Proving the ground-state spin of a seven-site cluster with 17 bonds as a site energy varies

The seven sites have one orbital each, and the 17 bonds are 1–2–3–4, 5–6, 1–3, 1–4, 1–5, 1–6, 1–7, 2–4, 2–5, 2–6, 2–7, 3–5, 3–6, 3–7 and 5–7. The Hamiltonian is H = −t Σ hᵢⱼ + U Σ nᵢ↑nᵢ↓, where hᵢⱼ = Σσ (c†ᵢσ cⱼσ + h.c.) hops along a bond. Here t = 1 and U = 12, so energies are in units of t.

Let H(λ) be this Hamiltonian with the energy of site 4 lowered by λ. E(S) is the finite model's lowest energy with eight electrons and total spin S. Which spin is lowest at each point of 1.5 ≤ λ ≤ 4?

Lower bounds are rounded down, intervals where the spin is proved are rounded inwards, and those that contain a crossing outwards. Percentages come from the printed intervals.

Values on a grid prove nothing in between, but each E is a minimum of functions linear in λ, and so is concave. It therefore lies above the chord through any two lower bounds, between their points, and below the straight line ⟨H(λ)⟩ of any one trial state, whose slope is that state's occupation of the shifted sites, with a minus sign. The lower bounds below come from verified Cholesky factorizations (the numbers of multiplets are 490 for S = 0 and 140 for S = 2; 0.5 s in all), and the lines from the lowest state at each point, rounded upwards.

λ | E(0) ≥ | line above E(0) | E(2) ≥ | line above E(2) | other spins ≥
1.5 | 5.4646 | 7.6782 − 1.4756λ | 5.1400 | 6.8772 − 1.158λ | 5.2356
2.485 | 3.9350 | 7.9783 − 1.627λ | 3.9354 | 7.1698 − 1.3015λ | 3.9556
2.5 | 3.9105 | 7.9836 − 1.6291λ | 3.9158 | 7.1768 − 1.3043λ | 3.9327
3 | 3.0792 | 8.1627 − 1.6944λ | 3.2389 | 7.4554 − 1.4054λ | 3.1478
4 | 1.3316 | 8.5079 − 1.794λ | 1.7278 | 8.1744 − 1.6116λ | 1.4619

The lines above E(0) from λ = 3 and 4 meet at λ ≈ 3.46586, at a height of 2.2901. The nearest rival chord, under the other spins, is at 2.3624 there and clears both ends too, so S = 0 on that whole interval. Between λ = 3 and 2.5, the chord under E(2) minus the line 8.1627 − 1.6944λ above E(0) goes from 0.1594 to −0.0109, which gives S = 0 from 3 down to 2.533. The points were chosen one at a time, each near the middle of a long stretch that was still open. Using every interval's chords and the lines from its two ends, they decide this much:

point added | proved | share of the range left open
1.5 and 4 | S = 2 on (1.5, 1.77); S = 0 on (3.55, 4) | 71%
3 | S = 2 on (1.5, 1.9); S = 0 on (2.78, 4) | 35%
2.5 | S = 2 on (1.5, 2.477); S = 0 on (2.488, 4) | 0.44%
2.485 | S = 2 on (1.5, 2.4827); S = 0 on (2.4846, 4) | 0.076%

The quintet and the singlet cross somewhere in 2.4827 ≤ λ ≤ 2.4846. At λ = 2.485 their lines' slopes are −1.3015 and −1.627, so raising λ favours the singlet.